Quantum Max Cut on a pair of 8-rings joined by one bond

On 16 qubits, hᵢⱼ = (1 − SWAPᵢⱼ)/2 projects on a singlet. Bound the top eigenvalue λ of Σ hᵢⱼ over the 17 edges 1–2, 1–8, 1–9, 2–3, 3–4, 4–5, 5–6, 6–7, 7–8, 9–10, 9–16, 10–11, 11–12, 12–13, 13–14, 14–15, 15–16.

Bounds are rounded outwards (lower ones down, upper ones up). Percentages come from the printed bounds, and the share of λ that the matching achieves is rounded down.

Any state's score bounds λ from below. A maximum cut, {1,3,5,7,10,12,14,16} | {2,4,6,8,9,11,13,15}, takes every edge, and scores 17/2 as a product state. Singlets on the matching 1–8, 2–3, 4–5, 6–7, 9–16, 10–11, 12–13, 14–15 leave 1/4 on the other edges, and score 8 + 9/4 = 10.25.

From above, a star of d edges has Σh ≤ (d+1)/2, so the positive parts of 2⟨h⟩ − 1 form a fractional matching. Its dual, yᵢ + yⱼ ≥ 1 with y = 1 on {2,4,6,8,9,11,13,15} (0 elsewhere), gives λ ≤ (17 + 8)/2 = 12.5.

Squares of Hermitian operators are nonnegative, and expand by h² = h and {hᵢⱼ, hᵢₖ} = (hᵢⱼ + hᵢₖ − hⱼₖ)/2. Images are under the 8 symmetries generated by (10 16)(11 15)(12 14), (2 8)(3 7)(4 6) and (1 9)(2 10)(3 11)(4 12)(5 13)(6 14)(7 15)(8 16).
  (5 − 3(h₁,₂ + h₁,₈) − h₁,₉)² = 25 − 15(h₁,₂ + h₁,₈) − 6h₁,₉ − 4.5h₂,₈ − 1.5(h₂,₉ + h₈,₉), weight 4, 2 images
  (7 − 4(h₁,₂ + h₁,₈) − 2h₁,₉)² = 49 − 28(h₁,₂ + h₁,₈) − 16h₁,₉ − 8h₂,₈ − 4(h₂,₉ + h₈,₉), weight 3, 2 images
  (3 − 2(h₂,₃ + h₃,₄))² = 9 − 6(h₂,₃ + h₃,₄) − 2h₂,₄, weight 24, 4 images
  (3 − 2(h₄,₅ + h₅,₆))² = 9 − 6(h₄,₅ + h₅,₆) − 2h₄,₆, weight 24, 2 images
The weighted sum is ≥ 0, with constant 2×4×25 + 2×3×49 + 4×24×9 + 2×24×9 = 1790. Dropping non-edges, each coefficient of −h should reach 144:
  1–2, 1–8, 9–10, 9–16: 4×15 + 3×28 = 144
  1–9: 2×4×6 + 2×3×16 = 144
  2–3, 7–8, 10–11, 15–16: 24×6 = 144
  3–4, 6–7, 11–12, 14–15: 24×6 = 144
  4–5, 5–6, 12–13, 13–14: 24×6 = 144
So λ ≤ 1790/144 < 12.4306.

Diagonalization certifies 11.6632 ≤ λ ≤ 11.6633. Measured from the lower end, the stars are 7.2% off and these squares 6.6%. At level k of a hierarchy, a semidefinite program finds the best sum of squares of degree-k polynomials in Paulis or swaps:
  Pauli level 1 (31 moments): λ ≤ 17.0001, 46% off
  swap level 1 (940 moments, 0.5 s): λ ≤ 11.8309, 1.4% off
  Pauli level 2 (940 moments, 1 s): λ ≤ 11.6873, 0.21% off
  swap level 1 plus products of two edges (2208 moments, 5 s): λ ≤ 11.6652, 0.017% off

Uncertified ⟨h⟩ at swap level 1 (in brackets, the top eigenstate), for one edge of each symmetry class: 0.67 (0.67) on 1–2, 0.55 (0.49) on 1–9, 0.73 (0.72) on 2–3, 0.70 (0.70) on 3–4, 0.72 (0.71) on 4–5.

Total spin 8 scores 0. For each lower total spin S, the top eigenvalue, and its bound from swap level 1 with ⟨hS²⟩ = S(S+1)⟨h⟩ imposed:
  S = 7, irrep [15,1], dimension 16 − 1 = 15: 2.415; bound 2.434
  S = 6, irrep [14,2], dimension 120 − 16 = 104: 4.369; bound 4.758
  S = 5, irrep [13,3], dimension 560 − 120 = 440: 6.254; bound 6.899
  S = 4, irrep [12,4], dimension 1820 − 560 = 1260: 7.964; bound 8.700
  S = 3, irrep [11,5], dimension 4368 − 1820 = 2548: 9.409; bound 10.120
  S = 2, irrep [10,6], dimension 8008 − 4368 = 3640: 10.617; bound 11.139
  S = 1, irrep [9,7], dimension 11440 − 8008 = 3432: 11.267; bound 11.733
  S = 0, irrep [8,8], dimension 12870 − 11440 = 1430: 11.663; bound 11.830
Only S = 0 and 1 have bounds reaching λ.

By the printed squares alone, the matching achieves 10.25/12.4306 ≥ 82.4% of λ.